Ising model on the lattice of coupled ladders, with J₁, J₁′, J₂, J₃, J₄ and J₆

The infinite lattice of coupled ladders has sites (0,0), (3,0), repeated with periods (0,3) and (7,0), with metric R² = x² + y². Each site has a spin σ = ±1, and H = Σ J σᵢσⱼ, counting each pair once, with couplings labelled by symmetry class.

class | R² | example | pairs per site
1 | 9 | (0,0) to (0,3) | 1
1′ | 9 | (0,0) to (3,0) | 1/2
2 | 16 | (−4,0) to (0,0) | 1/2
3 | 18 | (0,0) to (3,3) | 1
4 | 25 | (−4,0) to (0,3) | 1
6 | 45 | (0,0) to (3,6) | 1

Bound the ground-state energy per site, E₀, for (J₁, J₁′, J₂, J₃, J₄, J₆) = (8, −5, −6, 4, −1, 8), (5, 3, −1, 1, 1, −1) and (4, 1, 3, 2, 1, −1).

With spatial averages C = ⟨σᵢσⱼ⟩, the energy per site is E = J₁C₁ + (1/2)J₁′C₁′ + (1/2)J₂C₂ + J₃C₃ + J₄C₄ + J₆C₆. An inequality that holds in every state of a small cluster can be averaged over all the cluster's symmetry images. That makes it a linear constraint on these moments in any configuration, periodic or not. Below, a, b, c, … are the values on a cluster's sites, in order, and brackets give the classes of their pairs. Each step adds a constraint that the last optimum violates, and minimizes E again. The steps were picked from a wider search, with the final certificate known.

For (8, −5, −6, 4, −1, 8), E = 8C₁ − (5/2)C₁′ − 3C₂ + 4C₃ − C₄ + 8C₆. Term by term, E ≥ −53/2 at the moments (C₁, C₁′, C₂, C₃, C₄, C₆) = (−1, 1, 1, −1, 1, −1).
On the triangle a (0,−3), b (0,0), c (3,3) [ab in class 1; bc in 3; ac in 6], ⟨(a+b+c)²⟩ = 3 + 2C₁ + 2C₃ + 2C₆ ≥ 1, as the sum is odd, so L₁ = 1 + C₁ + C₃ + C₆ ≥ 0. It was −2 at the last optimum; now linear programming gives E ≥ −37/2 at (−1, 1, 1, 1, 1, −1).
On the right triangle a (0,0), b (3,0), c (0,3) [ac in 1; ab in 1′; bc in 3], (a−b+c)² ≥ 1 gives L₂ = 1 + C₁ − C₁′ − C₃ ≥ 0. It was −2; now E ≥ −29/2 at (0, 1, 1, 0, 1, −1).
On (−4,0), (0,0), (0,3) [bc in 1; ab in 2; ac in 4], (b+c−a)² ≥ 1 gives L₃ = 1 + C₁ − C₂ − C₄ ≥ 0. It was −1; now E ≥ −27/2 at (0, 1, 1, 0, 0, −1).
The certificate is E + 27/2 = (11/2)L₁ + (3/2)L₂ + L₃ + (1 − C₁′) + 2(1 − C₂) + (5/2)(1 + C₆), in which no term is negative. From above, a search of periodic cells suggests σ = −1 only where y ≡ 0, 1 mod 4 (8-site cell). Per cell 4 of 8, 0 of 4, 0 of 4, 4 of 8, 4 of 8 and 8 of 8 pairs are antiparallel, which matches the optimum, so E₀ = −27/2.
Relative to the ordering energy (a uniformly random configuration’s energy minus this one’s), 27/2, the gap went 96%, 37%, 7.4%, 0, and dropping one constraint reopens it to 81% (L₁), 22% (L₂) or 7.4% (L₃). For general couplings the multipliers are (J₁ + J₃ + J₄)/2 on L₁, (J₁ − J₃ + J₄)/2 on L₂, −J₄ on L₃, (J₃ − J₁ − J₁′ − J₄)/2 on (1 − C₁′), (2J₄ − J₂)/2 on (1 − C₂) and (2J₆ − J₁ − J₃ − J₄)/2 on (1 + C₆). Varying J₄ alone, the proof holds for −3 ≤ J₄ ≤ 0.

For (5, 3, −1, 1, 1, −1), E = 5C₁ + (3/2)C₁′ − (1/2)C₂ + C₃ + C₄ − C₆. With L₁ to L₃, E ≥ −10 at (−1, −1, 1, −1, −1, 1).
On the sites of L₂, (a+b+c)² ≥ 1 gives L₄ = 1 + C₁ + C₁′ + C₃ ≥ 0. It was −2; now E ≥ −8 at (−1, −1, 1, 1, −1, 1).
On the sites of L₁, (a+b−c)² ≥ 1 gives L₅ = 1 + C₁ − C₃ − C₆ ≥ 0. It was −2; now E ≥ −7 at (−1, 1, 1, −1, −1, 1).
The certificate is E + 7 = (3/2)L₄ + (1/2)L₅ + 3(1 + C₁) + (1/2)(1 − C₂) + (1 + C₄) + (1/2)(1 − C₆). Take σ = −1 only where y ≡ 0 mod 2 (4-site cell). Per cell 4 of 4, 0 of 2, 0 of 2, 4 of 4, 4 of 4 and 0 of 4 pairs are antiparallel, which matches the optimum, so E₀ = −7.
Relative to the ordering energy, 7, the gap went 43%, 14%, 0, and dropping one constraint reopens it to 43% (L₄) or 14% (L₅). As C₁′ = 1 + L₄ + L₅ − 2(1 + C₁) − (1 − C₆), and C₁′ ≤ 1 always, any configuration within ε of E₀ has 1 − 2ε ≤ C₁′ ≤ 1.

For (4, 1, 3, 2, 1, −1), E = 4C₁ + (1/2)C₁′ + (3/2)C₂ + 2C₃ + C₄ − C₆. With L₁ to L₅, E ≥ −9 at (−1, 1, −1, −1, −1, 1).
On the sites of L₃, (a+b+c)² ≥ 1 gives L₆ = 1 + C₁ + C₂ + C₄ ≥ 0. It was −2; now E ≥ −7 at (−1, 1, −1, −1, 1, 1).
The certificate is E + 7 = (1/2)L₄ + L₆ + (5/2)(1 + C₁) + (1/2)(1 + C₂) + (3/2)(1 + C₃) + (1 − C₆). Take σ = −1 only where x + 7y ≡ 0, 3 mod 14 (4-site cell). Per cell 4 of 4, 0 of 2, 2 of 2, 4 of 4, 0 of 4 and 0 of 4 pairs are antiparallel, which matches the optimum, so E₀ = −7.
Relative to the ordering energy, 7, the gap went 29%, 0, and dropping one constraint reopens it to 14% (L₄) or 29% (L₆). For general couplings the multipliers are J₁′/2 on L₄, J₄ on L₆, (2J₁ − J₁′ − 2J₄)/2 on (1 + C₁), (J₂ − 2J₄)/2 on (1 + C₂), (2J₃ − J₁′)/2 on (1 + C₃) and −J₆ on (1 − C₆). Varying J₆ alone, the proof holds for J₆ ≤ 0.

The searches whose results were kept took 0.3 s.